Stretching zero-point energy of XeCl₂

Consider the 2 bonds of XeCl₂, leaving out all other motion: 1 and 2 are Xe–Cl (2.521 Å, a = 1.33 Å⁻¹). With Δrᵢ a bond's extension and aᵢ its Morse parameter, let xᵢ = aᵢΔrᵢ ∈ ℝ, pᵢ = −i∂/∂xᵢ and yᵢ = 1 − exp(−xᵢ). Wilson's kinetic matrix and B3LYP/def2-TZVPP force constants, rounded and without couplings under 0.4%, give symmetric matrices g and f. In cm⁻¹, H = p·gp + y·fy, with

p·gp = 1.08(p₁² + p₂²) − 0.45p₁p₂,
y·fy = 19000(y₁² + y₂²) + 1100y₁y₂.

Bound its lowest eigenvalue E. All claims are about this model, not about experiment.

Bounds, including any figure marked "at least" or "at most", are rounded outwards (lower ones down, upper ones up); within lower bounds, ε and d·η/2 are rounded up, and the bonds' energies down, while the full N is shrunk slightly. The percentages below come from the printed numbers.

Uncoupled, each bond would be a Morse oscillator with energy √(gᵢᵢfᵢᵢ) − gᵢᵢ/4, in all 2·142.978 = 285.956. Since |2gᵢⱼpᵢpⱼ| ≤ ε(gᵢᵢpᵢ² + gⱼⱼpⱼ²) for ε = |gᵢⱼ|/√(gᵢᵢgⱼⱼ), and likewise for f, paying for the cross terms leaves the shares (0.791, 0.791) of the gᵢᵢ and (0.971, 0.971) of the fᵢᵢ. So E ≥ 2·125.32 = 250.64, and with one quantum in bond 1 the next level is at least 500.02.

Completing a square with any vector field F(x) gives p·gp ≥ div F − F·g⁻¹F. Take F = N(y − η) for a matrix N with diagonal d, so that div F = Σdᵢ(1 − yᵢ), and put η = f⁻¹d/2. What remains is a quadratic form, and

E ≥ tr N − d·η/2 whenever f − Nᵀg⁻¹N ⪰ 0.

For N = diag(129.2, 129.2) that matrix has the pivots 2840, 52.6, and E ≥ 258.4 − 0.43. The choice N = √(gf) makes the matrix vanish. Its trace is half the sum of the harmonic frequencies 258.6, 310.3, which before their rounding is at least 284.4559. It has d = (142.23, 142.23) and η = (0.00364, 0.00364), whose unrounded values give d·η/2 ≤ 0.5174. A rounded version that passes the test exactly is N = [142.22, −12.94; −12.94, 142.22], which gives 283.922.

From above, take the product of exp(−bᵢ(1 − mᵢ)xᵢ + bᵢyᵢ), with b = (132.6, 132.6) and means ⟨y⟩ = m = (0.00366, 0.00366). Its energy is 142.68 (kinetic) + 142.76 (variances) + 0.52 (m·fm). Ritz's method multiplies it by polynomials in y. Each distance below is to the best opposite bound, 283.941322 or 283.941352, relative to the anharmonic correction 0.5174.

method | bound | distance | time
N diagonal | ≥ 257.97 | 5020% | 20 ms
N full (4 entries) | ≥ 283.9385 | 0.55% | 1 ms
degree 0 (1 function) | ≤ 286.0 | 398% | 10 ms
degree 2 (6 functions) | ≤ 283.962 | 4.0% | 10 ms
degree 4 (15 functions) | ≤ 283.94163 | 0.060% | 10 ms
degree 6 (28 functions) | ≤ 283.941352 | 0.0058% | 10 ms

Temple's inequality, with the variance 0.006362 at degree 6 and the next level's bound 500.02, gives E ≥ 283.941322. That beats the full N. So 283.941322 ≤ E ≤ 283.941352 for XeCl₂, and the uncoupled value is too high by at least 2.0.

Relative to the diagonal, bonds 1 and 2 are coupled by −0.208 in g and 0.029 in f, and their y's have correlation −0.119 in the Ritz state. Ignoring it costs at most 26 from below (N diagonal) and at most 2.1 from above (a product).

Gaps and ratios use the printed bounds unless stated. Intermediate decimals and uncertified values are each rounded from full precision. The final lower bound is from Temple's inequality. The rounded N that is printed proves less.